Can the atom pπ⁻ bind an electron?

With rounded mass ratios and Coulomb forces alone, (p, π⁻, e⁻) has masses 1840, 273 and 1 and charges 1, −1 and −1. In the 3D continuum (ħ = 1),
H = p₁²/3680 + p₂²/546 + p₃²/2 − 1/r₁₂ − 1/r₁₃ + 1/r₂₃.
E is the bottom of the spectrum at zero total momentum.

Bounds within the proof are rounded outwards (lower ones down, upper ones up), with their coefficients rounded in the safe direction. Percentages come from the printed numbers.

1. Splitting off the atom. The atom's reduced mass is at least 237, so its ground state φ lies at least 88.875 below its other states. Particle 3, at R from the atom's centre of mass, has a reduced mass M < 1 and feels W = 1/r₂₃ − 1/r₁₃. Write ψ = φ·f(R) + χ, with χ orthogonal to φ at each R. The energy above the atom is then χ's part, f's part and their cross term. Without the repulsion, particle 3's kinetic energy and attraction are at least the hydrogenic −M/2. So χ's part is at least 88.375‖χ‖².

2. The static potential. In φ, particles 1 and 2 form clouds e^(−3680r) and e^(−546r) about the centre of mass, so W averages to (1840 + 1/R)e^(−3680R) − (273 + 1/R)e^(−546R). With x = 273R the negative term is x(1 + x)e^(−2x)/(273R²) < 0.3/(273R²), so the average is above −0.0011/R².

3. The coupling. With t = r/R, R²/|R − r|² averages over directions to Σ t^(2ℓ)/(2ℓ + 1) for t < 1, and to Σ t^(−2ℓ−2)/(2ℓ + 1) for t > 1. The ℓ = 0 term is at most 1, and the rest integrate over ln r to Σ 1/(2ℓ(ℓ + 1)) = 1/2. A cloud e^(−2x) has the weight 4x³e^(−2x) ≤ 13.5e^(−3) < 0.68 per unit of ln r. So each term of W has a mean square below (1 + 0.68/2)/R², and, as their signs differ, ⟨W²⟩ < 2.68/R². Using up χ's margin, 2|⟨χ|W|φf⟩| ≤ 88.375‖χ‖² + 0.0304∫f²/R², since 2.68/88.375 ≤ 0.0304.

4. Hardy's inequality. The kinetic energy of f is at least ∫f²/(8R²), and 0.0011 + 0.0304 < 1/8. So no state lies below the atom, while spreading f out approaches it.

Result: E is exactly the atom's energy, −1840·273/(2·2113) ≈ −118.9, so nothing binds. The proof uses 25.2% of Hardy's term. It would still work for a third particle of mass 3.9, as 0.0011 + 2.68/(88.875 − 3.9/2) ≤ 1/(8·3.9).

Second case. With rounded mass ratios and Coulomb forces alone, (p, π⁻, e⁺) has masses 1840, 273 and 1 and charges 1, −1 and 1. In the 3D continuum (ħ = 1),
H = p₁²/3680 + p₂²/546 + p₃²/2 − 1/r₁₂ + 1/r₁₃ − 1/r₂₃.

1. Splitting off the atom. The atom's reduced mass is at least 237, so its ground state φ lies at least 88.875 below its other states. Particle 3, at R from the atom's centre of mass, has a reduced mass M < 1 and feels W = 1/r₁₃ − 1/r₂₃. So χ's part is at least 88.375‖χ‖².

2. The static potential. In φ, particles 1 and 2 form clouds e^(−3680r) and e^(−546r) about the centre of mass, so W averages to (273 + 1/R)e^(−546R) − (1840 + 1/R)e^(−3680R). That's positive, as the attracting cloud is the wider.

3. The coupling. As in the last case.

4. Hardy's inequality. The kinetic energy of f is at least ∫f²/(8R²), and 0.0304 < 1/8.

Result: E is exactly the atom's energy, −1840·273/(2·2113) ≈ −118.9, so nothing binds. The proof uses 24.3% of Hardy's term. It would still work for a third particle of mass 4.0, as 2.68/(88.875 − 4.0/2) ≤ 1/(8·4.0).